Classical spins with Dzyaloshinskii–Moriya and off-diagonal terms on the square-octagon lattice, with J₁, D₁, J₂ and Γ₂

The infinite square-octagon lattice consists of the integer points (x, y) with exactly one coordinate divisible by 3, with metric R² = x² + y². Each site has a classical unit vector S in three dimensions, and each pair of class 1 has the energy J₁ S·S′ + D₁ n·(S×S′) and each pair of class 2 has the energy J₂ S·S′ − Γ₂ n_αn_β(S_αS′_β + S_βS′_α). For the separation (x, y) from S to S′, n is the shortest integer vector along (x, y, 0), and α, β are the axes on which n is not zero.

class | R² | example | pairs per site
1 | 1 | (1,0) to (2,0) | 1/2
2 | 2 | (1,0) to (0,1) | 1

Bound the ground-state energy per site, E₀, for (J₁, D₁, J₂, Γ₂) = (6, 2, 3, 3), (2, −3, −1, 2), (−2, 6, 3, −1) and (−2, −1, 3, 2).

Decimal bounds are rounded outwards (lower ones down, upper ones up). Gaps come from the printed bounds.

The Luttinger–Tisza method relaxes |S| = 1 on every site to ⟨|S|²⟩ = 1 on average. The energy is then a quadratic form in Fourier modes, so E₀ ≥ min λ(k), where λ is the lowest eigenvalue of Λ = ½ Σ M e^(ik·r), summed over the separations r from one sublattice to another, with M the matrix of a bond S·MS′. Here k·r = ux + vy, and the sublattices are those of (0,1), (1,0), (0,2) and (2,0). The nonzero upper entries are
Λ(1x,2x) = Λ(1y,2y) = Λ(1z,2z) = (1/2)J₂ e^(i(u−v))
Λ(1x,2y) = Λ(1y,2x) = (1/2)Γ₂ e^(i(u−v))
Λ(1x,3x) = Λ(1y,3y) = Λ(1z,3z) = (1/2)J₁ e^(iv)
Λ(1x,3z) = −(1/2)D₁ e^(iv)
Λ(1x,4x) = Λ(1y,4y) = Λ(1z,4z) = Λ(2x,3x) = Λ(2y,3y) = Λ(2z,3z) = (1/2)J₂ e^(i(−u−v))
Λ(1x,4y) = Λ(1y,4x) = Λ(2x,3y) = Λ(2y,3x) = −(1/2)Γ₂ e^(i(−u−v))
Λ(1z,3x) = (1/2)D₁ e^(iv)
Λ(2x,4x) = Λ(2y,4y) = Λ(2z,4z) = (1/2)J₁ e^(iu)
Λ(2y,4z) = (1/2)D₁ e^(iu)
Λ(2z,4y) = −(1/2)D₁ e^(iu)
Λ(3x,4x) = Λ(3y,4y) = Λ(3z,4z) = (1/2)J₂ e^(i(−u+v))
Λ(3x,4y) = Λ(3y,4x) = (1/2)Γ₂ e^(i(−u+v))

Symmetric points of the zone, with some exact eigenvalues, are:
k₁ = (0°, 0°): (−J₁ − 2Γ₂)/2, (2Γ₂ − J₁)/2, and ten more
k₂ = (60°, 0°)
k₃ = (60°, 60°): (J₁ − 2Γ₂)/2, (J₁ + 2Γ₂)/2, and ten more

For (6, 2, 3, 3), the largest singular value of M is √40 in class 1 and 6 in class 2, so term by term E₀ ≥ −(1/2)·√40 − 6 ≥ −9.17.
In floating point, λ = −6.0828, −5, −6.0828 at the symmetric points. The least found is −6.1179, at k = (60°, 51.2°). A grid of N steps along each reciprocal period misses at most B(2π/N)²/8, where B sums bounds on Λ's second derivatives in those phases. With B = 20/9, the grids N = 8, 64, 8192 (refined only where needed, in interval arithmetic) have the least λ = −6.0959, −6.11773, −6.11789, and so prove E₀ ≥ −6.27, −6.1205, −6.1179, in 0.5 s. The eigenvector there is elliptical, with axis ratio 0.93 on the first sublattice.
Noncoplanar spins, optimized in the 36-site cell with periods (3,3), (−12,15) (directions not listed), have energies per site, coupling by coupling, of (−2.8732, −0.2399, −2.9869, 0.0043) and E ≤ −6.0957. So −6.1179 ≤ E₀ ≤ −6.0957. Relative to the size of the upper bound, the gaps were 50% (terms) and 0.36% (Luttinger–Tisza).

For (2, −3, −1, 2), the largest singular value of M is √13 in class 1 and 3 in class 2, so term by term E₀ ≥ −(1/2)·√13 − 3 ≥ −4.81.
Here λ = −3.6213, −2.8056, −3.0811 at the symmetric points. The least found is −3.6213, at k₁. With B = 11/9, the grids N = 8, 64, 8192 each have the least λ = −3.6213, and so prove E₀ ≥ −3.716, −3.6228, −3.6214, in 0.2 s.
Noncoplanar spins with periods (3,0), (0,3), pointing along [0,−616,−255] at (1,0); [616,0,−255] at (0,1); [0,616,−255] at (2,0); [−616,0,−255] at (0,2), have energies (−0.7074, −1.0602, −0.1463, −1.7074) and E ≤ −3.6213. So −3.6214 ≤ E₀ ≤ −3.6213. The gaps were 33% (terms) and 0.0028% (Luttinger–Tisza, all from the grid and rounding).

For (−2, 6, 3, −1), the largest singular value of M is √40 in class 1 and 4 in class 2, so term by term E₀ ≥ −(1/2)·√40 − 4 ≥ −7.17.
Here λ = −5.6056, −4.7129, −5 at the symmetric points. The least found is −5.6698, at k = (15.8°, 15.8°). With B = 16/9, the grids N = 8, 64, 8192 have the least λ = −5.6694, −5.6694, −5.66979, and so prove E₀ ≥ −5.81, −5.6716, −5.6698, in 0.5 s. The eigenvector there is elliptical, with axis ratio 0.63 on the first sublattice.
Noncoplanar spins, optimized in the 28-site cell with periods (3,3), (−9,12) (directions not listed), have energies (−0.4433, −2.4076, −2.7593, −0.0390) and E ≤ −5.6492. So −5.6698 ≤ E₀ ≤ −5.6492. The gaps were 27% (terms) and 0.36% (Luttinger–Tisza).

For (−2, −1, 3, 2), the largest singular value of M is √5 in class 1 and 5 in class 2, so term by term E₀ ≥ −(1/2)·√5 − 5 ≥ −6.12.
Here λ = −4.0355, −3.3594, −3.0355 at the symmetric points. The least found is −4.0753, at k = (10.5°, 0°). With B = 13/9, the grids N = 8, 64, 8192 have the least λ = −4.0670, −4.0750, −4.07527, and so prove E₀ ≥ −4.18, −4.0768, −4.0753, in 0.4 s. The eigenvector there is elliptical, with axis ratio 0.95 on the first sublattice.
Noncoplanar spins, optimized in the 36-site cell with periods (3,0), (0,27) (directions not listed), have energies (−0.91784, −0.16355, −2.97682, −0.01245) and E ≤ −4.0706. So −4.0753 ≤ E₀ ≤ −4.0706. The gaps were 50% (terms) and 0.12% (Luttinger–Tisza).